Bosons with three-body repulsion on the rhombic chain at filling 1/2

Each site of the infinite rhombic chain (each hub A is linked to the next through two B sites in parallel) holds any number of bosons, n = b†b. An A site (1/3 of all) has 4 neighbours, and a B site has 2 neighbours.
H = −Σ_⟨ij⟩ K_ij + Σ u_i, with K_ij = b_i†b_j + h.c. and u = ¼n(n − 1) + (2/3)n(n − 1)(n − 2).
Bound e, the lowest energy per site at mean density ⟨n⟩ = 1/2.

Bounds and percentage ranges are rounded outwards (lower ends down, upper ends up). Gaps and other percentages come from the printed numbers.

Anderson's bound writes H as a sum of overlapping cluster Hamiltonians h, each at least its lowest level. A chemical potential handles the density: replacing u by v = u + 2.6n shifts e by 1.3. Each h conserves N = Σ n, so small N can be diagonalized (levels at or near the minimum are rounded down, to certified floors). For the tail of large N, h is bounded by a sum of one-site floors, since ±K_ij ≤ n_i + n_j.
A bond, from A to B, has h = −K₁₂ + ¼v₁ + ½v₂. On |0, 2⟩, |1, 1⟩, |2, 0⟩ it is [2.85, −√2, 0; −√2, 1.95, −√2; 0, −√2, 1.425]. For N = 0…3 the lowest levels are 0, −0.0765, −0.071, 0.282. For whole n the floor is (1/6)n³ − 0.4375n² − (19/240)n ≥ 0.6n − 1.775 on A and (1/3)n³ − 0.875n² + (101/120)n ≥ 0.6n − 0.35 on B, so h ≥ 0.6N − 2.125, which is at least 0.275 from N = 4 on. So e ≥ −1.3 + 4/3 × (−0.0765) ≥ −1.402.

For the star of bonds around an A site, let h be u + 2.44n at the centre, plus the mean of 2u + 4.88n − 4K over its 4 neighbours. For N = 0…8 the lowest levels are 0, −0.261, −0.4386, −0.439, −0.247, 0.144, 0.745, 1.581, 2.695. For whole n the floor is (2/3)n³ − 1.75n² − (143/300)n ≥ 0.48n − 3.58 on the centre and (1/3)n³ − 0.875n² + (457/600)n ≥ 0.48n − 0.27 on each of 4 tips, so h ≥ 0.48N − 4.66, which is at least −0.34 from N = 9 on. The stars add up to H with u replaced by u + 2.44n, so e ≥ −1.22 + 1/3 × (−0.439) ≥ −1.367.

Trial states bound e from above. The best Gutzwiller product of one-site states that was found has probabilities P(0), P(1), … ≈ 0.454, 0.401, 0.132, 0.013, <0.001, … with |⟨b⟩| = 0.83 on A, and 0.656, 0.292, 0.050, 0.002, <0.001, … with |⟨b⟩| = 0.63 on B. From its unrounded amplitudes, on-site energy 0.073 and hopping −1.382 give e ≤ −1.309. Products of clusters of 2 and 1 sites, holding 1/4 of the bonds, give −1.311. Matrix-product states of bond dimension 2, 4, 8 and 12 give −1.327, −1.331, −1.332 and −1.332.

In the table, a cluster's bonds first have equal weights within a class, each with its share of its ends. Then each u, n and bond gets its own weight. The chemical potential is optimized for every entry. Sectors up to the listed N (lower for a row's smaller clusters) are certified one by one, on symmetric states, which hold the lowest level by Perron–Frobenius. A double star is a bond and every bond that touches it. 'With all neighbours' adds every adjacent site, and all bonds among them. A ball of radius 2 has the sites within two steps of one, and their bonds. Gaps from the reweighted bounds to −1.332 are relative to T = 1.39, the size of the hopping energy in the matrix-product state.
clusters | sites | N ≤ | states in the largest sector | e ≥ (equal) | e ≥ (reweighted) | gap | seconds
bonds | 2 | 24 | 25 | −1.402 | −1.402 | 5.0% | 0.08
4-rings | 4 | 8 | 55 | −1.369 | −1.369 | 2.7% | 0.06
stars | 5, 3 | 10 | 94 | −1.375 | −1.367 | 2.5% | 0.2
double stars | 6 | 12 | 1611 | −1.360 | −1.359 | 1.9% | 1
bonds with all neighbours | 6 | 12 | 2100 | −1.359 | −1.358 | 1.9% | 0.8
4-rings with all neighbours | 8 | 15 | 17656 | −1.350 | −1.348 | 1.2% | 4
balls of radius 2 | 7, 8 | 15 | 17656 | −1.350 | −1.348 | 1.2% | 6

Once averaged over the lattice's symmetries, a state has the same ⟨n⟩, ⟨u⟩ and ⟨K⟩ throughout each class, and reweighting exploits that. The optimum of the equally weighted 4-rings with all neighbours has these uncertified averages:
part | averages | its best share of the class's u or K
α: 2 A sites of degree 4 | ⟨n⟩ = 0.72, ⟨u⟩ = 0.100 | 1.00
β: 2 B sites of degree 2 | ⟨n⟩ = 0.39, ⟨u⟩ = 0.026 | 0.76
γ: 4 B sites of degree 1 | ⟨n⟩ = 0.39, ⟨u⟩ = 0.023 | 0.24
4 bonds α–β | ⟨K⟩ = 1.04 | 0.69
4 bonds α–γ | ⟨K⟩ = 1.06 | 0.31
After reweighting, ⟨u⟩ = 0.102 on A sites, ⟨u⟩ = 0.025 on B sites and ⟨K⟩ = 1.05 on bonds. Leaving the weights of n, of u or of the bonds unoptimized gives −1.349, −1.349 or −1.350. With all weights free, also making equivalent sites agree on every P(n) up to n = 4 adds nothing visible. At the reweighted optimum (−1.348) the 8-site cluster has N = 3 and 4 with weights 0.22 and 0.78. Thus −1.348 ≤ e ≤ −1.332, and the Gutzwiller bound is too high by 1.6% to 2.9% of T.

With the hopping scaled by s, using reweighted bonds with all neighbours:
s | e ≥ | Gutzwiller e ≤ | its largest |⟨b⟩|
1/4 | −0.314 | −0.290 | 0.78
1/2 | −0.659 | −0.624 | 0.81
3/4 | −1.008 | −0.965 | 0.82
5/4 | −1.710 | −1.655 | 0.83
3/2 | −2.062 | −2.003 | 0.84
2 | −2.766 | −2.701 | 0.84
As e is concave in s, the true hopping energy at s = 1 is at least (−2.766 + 1.332)/1 = −1.434 and at most (−1.332 + 0.314)/0.75 < −1.357.